Anticommuting sets for the Majorana–Hubbard model on an open ladder of four rungs

The γᵢ are Hermitian, with γᵢγⱼ + γⱼγᵢ = 2δᵢⱼ, and act on 16 states, of both fermion parities. A string is a Hermitian product such as iγ₁γ₂, and squares to 1. Enclose the lowest eigenvalue E₀ of
  (a) H = 3iγ₁γ₂ + iγ₁γ₃ + iγ₂γ₄ − 2iγ₃γ₄ − 2iγ₃γ₅ − 2iγ₄γ₆ − 2iγ₅γ₆ + iγ₅γ₇ + iγ₆γ₈ + 3iγ₇γ₈ − γ₁γ₂γ₃γ₄ − γ₃γ₄γ₅γ₆ − γ₅γ₆γ₇γ₈
  (b) H = 3iγ₁γ₂ − iγ₁γ₃ − iγ₂γ₄ + 3iγ₃γ₄ − iγ₃γ₅ − iγ₄γ₆ + 3iγ₅γ₆ − iγ₅γ₇ − iγ₆γ₈ + 3iγ₇γ₈ + 2γ₁γ₂γ₃γ₄ + γ₃γ₄γ₅γ₆ + 2γ₅γ₆γ₇γ₈

Bounds are rounded outwards (lower ones down, upper ones up). Percentages come from the rounded numbers as printed.

(a) Giving each term its own lowest eigenvalue, E₀ ≥ −21. These terms anticommute:
  iγ₁γ₂ with iγ₁γ₃, iγ₂γ₄
  iγ₁γ₃ with iγ₃γ₄, iγ₃γ₅, γ₃γ₄γ₅γ₆
  iγ₂γ₄ with iγ₃γ₄, iγ₄γ₆, γ₃γ₄γ₅γ₆
  iγ₃γ₄ with iγ₃γ₅, iγ₄γ₆
  iγ₃γ₅ with iγ₅γ₆, iγ₅γ₇, γ₁γ₂γ₃γ₄, γ₅γ₆γ₇γ₈
  iγ₄γ₆ with iγ₅γ₆, iγ₆γ₈, γ₁γ₂γ₃γ₄, γ₅γ₆γ₇γ₈
  iγ₅γ₆ with iγ₅γ₇, iγ₆γ₈
  iγ₅γ₇ with iγ₇γ₈, γ₃γ₄γ₅γ₆
  iγ₆γ₈ with iγ₇γ₈, γ₃γ₄γ₅γ₆
A sum Σ aP of mutually anticommuting strings squares to Σ a², so it is at least −√(Σ a²). Splitting the terms into such groups,
  3iγ₁γ₂ + iγ₁γ₃ ≥ −√(9 + 1) = −√10
  iγ₂γ₄ − 2iγ₃γ₄ − 2iγ₄γ₆ ≥ −√(1 + 4 + 4) = −3
  −2iγ₃γ₅ − 2iγ₅γ₆ + iγ₅γ₇ ≥ −√(4 + 4 + 1) = −3
  iγ₆γ₈ + 3iγ₇γ₈ ≥ −√(1 + 9) = −√10
  −γ₁γ₂γ₃γ₄ − γ₃γ₄γ₅γ₆ − γ₅γ₆γ₇γ₈ ≥ −3 (term by term)
and E₀ ≥ −9 − 2√10 ≥ −15.3246.

Putting a = ⟨P⟩ gives Σ⟨P⟩² ≤ 1 on any such set. These inequalities can be added with weights, even where the sets overlap. The weighted sets
  4 × {iγ₁γ₂, iγ₁γ₃}
  1 × {iγ₁γ₂, iγ₂γ₄}
  2 × {iγ₃γ₅, γ₁γ₂γ₃γ₄}
  4 × {iγ₂γ₄, iγ₃γ₄, iγ₄γ₆}
  1 × {iγ₁γ₃, γ₃γ₄γ₅γ₆}
  4 × {iγ₃γ₅, iγ₅γ₆, iγ₅γ₇}
  1 × {iγ₅γ₇, γ₃γ₄γ₅γ₆}
  5 × {iγ₆γ₈, iγ₇γ₈}
  2 × {iγ₄γ₆, γ₅γ₆γ₇γ₈}
add up to 5⟨iγ₁γ₂⟩² + 5⟨iγ₁γ₃⟩² + 5⟨iγ₂γ₄⟩² + 4⟨iγ₃γ₄⟩² + 6⟨iγ₃γ₅⟩² + 6⟨iγ₄γ₆⟩² + 4⟨iγ₅γ₆⟩² + 5⟨iγ₅γ₇⟩² + 5⟨iγ₆γ₈⟩² + 5⟨iγ₇γ₈⟩² + 2⟨γ₁γ₂γ₃γ₄⟩² + 2⟨γ₃γ₄γ₅γ₆⟩² + 2⟨γ₅γ₆γ₇γ₈⟩² ≤ 24. By Cauchy–Schwarz, with each squared coupling divided by its coefficient in that sum,
  ⟨H⟩² ≤ 24·(9/5 + 1/5 + 1/5 + 4/4 + 4/6 + 4/6 + 4/4 + 1/5 + 1/5 + 9/5 + 1/2 + 1/2 + 1/2) = 1108/5,
so E₀ ≥ −14.8863.

For an upper bound, start from the state with iγ₁γ₂ = iγ₇γ₈ = −1, iγ₃γ₄ = iγ₅γ₆ = 1. With c = cos θ and s = sin θ, U = exp(iθG/2) has U†PU = cP + i·sPG if P anticommutes with G. Apply U in turn for
  G = iγ₅γ₈, c₁ = 15/17, s₁ = 8/17
  G = iγ₂γ₃, c₂ = 15/17, s₂ = 8/17
Only products of the fixed strings have nonzero means in the starting state, so ⟨iγ₁γ₂⟩ = −c₂ = −15/17, ⟨iγ₁γ₃⟩ = ⟨iγ₂γ₄⟩ = −s₂ = −8/17, ⟨iγ₃γ₄⟩ = c₂ = 15/17, ⟨iγ₃γ₅⟩ = ⟨iγ₄γ₆⟩ = 0, ⟨iγ₅γ₆⟩ = c₁ = 15/17, ⟨iγ₅γ₇⟩ = ⟨iγ₆γ₈⟩ = −s₁ = −8/17, ⟨iγ₇γ₈⟩ = −c₁ = −15/17, ⟨γ₁γ₂γ₃γ₄⟩ = ⟨γ₅γ₆γ₇γ₈⟩ = 1, ⟨γ₃γ₄γ₅γ₆⟩ = −c₁c₂ = −225/289. This gives ⟨H⟩ = 3·(−15/17) − 8/17 − 8/17 − 2·(15/17) − 2·(15/17) − 8/17 − 8/17 + 3·(−15/17) − 1 + 225/289 − 1 = −3447/289 ≤ −11.9273.

Hence −14.8863 ≤ E₀ ≤ −11.9273, a gap of 25% of the trial energy's depth below the spectrum's mean (at 0). Numerically (uncertified) E₀ ≈ −12.0713, so the lower bound has 95% of the slack. In the numerical ground state the sets have Σ⟨P⟩² ≈ 0.98, 0.98, 0.96, 0.98, 0.77, 0.98, 0.77, 0.98, 0.96. Equality in the bound would need, among other things, ⟨γ₃γ₄γ₅γ₆⟩ ≈ 0.81, ⟨iγ₃γ₅⟩ ≈ 0.54 and ⟨iγ₄γ₆⟩ ≈ 0.54, where that state has −0.73, 0.08 and 0.08.

(b) Term by term, E₀ ≥ −23. Grouping the terms,
  3iγ₁γ₂ − iγ₁γ₃ ≥ −√(9 + 1) = −√10
  −iγ₂γ₄ + 3iγ₃γ₄ − iγ₄γ₆ ≥ −√(1 + 9 + 1) = −√11
  −iγ₃γ₅ + 3iγ₅γ₆ − iγ₅γ₇ ≥ −√(1 + 9 + 1) = −√11
  −iγ₆γ₈ + 3iγ₇γ₈ ≥ −√(1 + 9) = −√10
  2γ₁γ₂γ₃γ₄ + γ₃γ₄γ₅γ₆ + 2γ₅γ₆γ₇γ₈ ≥ −5 (term by term)
and E₀ ≥ −5 − 2√10 − 2√11 ≥ −17.9579.

The weighted sets
  5 × {iγ₁γ₂, iγ₁γ₃}
  1 × {iγ₁γ₂, iγ₂γ₄}
  1 × {iγ₁γ₃, iγ₃γ₄, iγ₃γ₅}
  4 × {iγ₃γ₅, γ₁γ₂γ₃γ₄}
  5 × {iγ₂γ₄, iγ₃γ₄, iγ₄γ₆}
  1 × {iγ₁γ₃, γ₃γ₄γ₅γ₆}
  5 × {iγ₃γ₅, iγ₅γ₆, iγ₅γ₇}
  1 × {iγ₅γ₇, γ₃γ₄γ₅γ₆}
  1 × {iγ₄γ₆, iγ₅γ₆, iγ₆γ₈}
  6 × {iγ₆γ₈, iγ₇γ₈}
  4 × {iγ₄γ₆, γ₅γ₆γ₇γ₈}
add up to 6⟨iγ₁γ₂⟩² + 7⟨iγ₁γ₃⟩² + 6⟨iγ₂γ₄⟩² + 6⟨iγ₃γ₄⟩² + 10⟨iγ₃γ₅⟩² + 10⟨iγ₄γ₆⟩² + 6⟨iγ₅γ₆⟩² + 6⟨iγ₅γ₇⟩² + 7⟨iγ₆γ₈⟩² + 6⟨iγ₇γ₈⟩² + 4⟨γ₁γ₂γ₃γ₄⟩² + 2⟨γ₃γ₄γ₅γ₆⟩² + 4⟨γ₅γ₆γ₇γ₈⟩² ≤ 34. By Cauchy–Schwarz,
  ⟨H⟩² ≤ 34·(9/6 + 1/7 + 1/6 + 9/6 + 1/10 + 1/10 + 9/6 + 1/6 + 1/7 + 9/6 + 4/4 + 1/2 + 4/4) = 33269/105,
so E₀ ≥ −17.8003.

For an upper bound, take the state with iγ₁γ₂ = iγ₃γ₄ = iγ₅γ₆ = iγ₇γ₈ = −1. Only products of the fixed strings have nonzero means, so ⟨iγ₁γ₃⟩ = ⟨iγ₂γ₄⟩ = ⟨iγ₃γ₅⟩ = ⟨iγ₄γ₆⟩ = ⟨iγ₅γ₇⟩ = ⟨iγ₆γ₈⟩ = 0, ⟨γ₁γ₂γ₃γ₄⟩ = ⟨γ₃γ₄γ₅γ₆⟩ = ⟨γ₅γ₆γ₇γ₈⟩ = −1. This gives ⟨H⟩ = 3·(−1) + 3·(−1) + 3·(−1) + 3·(−1) + 2·(−1) − 1 + 2·(−1) = −17.

Hence −17.8003 ≤ E₀ ≤ −17, a gap of 4.7% of the trial energy's depth below the spectrum's mean (at 0). Numerically E₀ ≈ −17.0000, so the lower bound has all of the slack. In the ground state the sets have Σ⟨P⟩² ≈ 1.00, 1.00, 1.00, 1.00, 1.00, 1.00, 1.00, 1.00, 1.00, 1.00, 1.00. Equality in the bound would need, among other things, ⟨iγ₂γ₄⟩ ≈ 0.32, ⟨iγ₅γ₇⟩ ≈ 0.32 and ⟨iγ₁γ₃⟩ ≈ 0.27, where that state has 0.00, 0.00 and 0.00.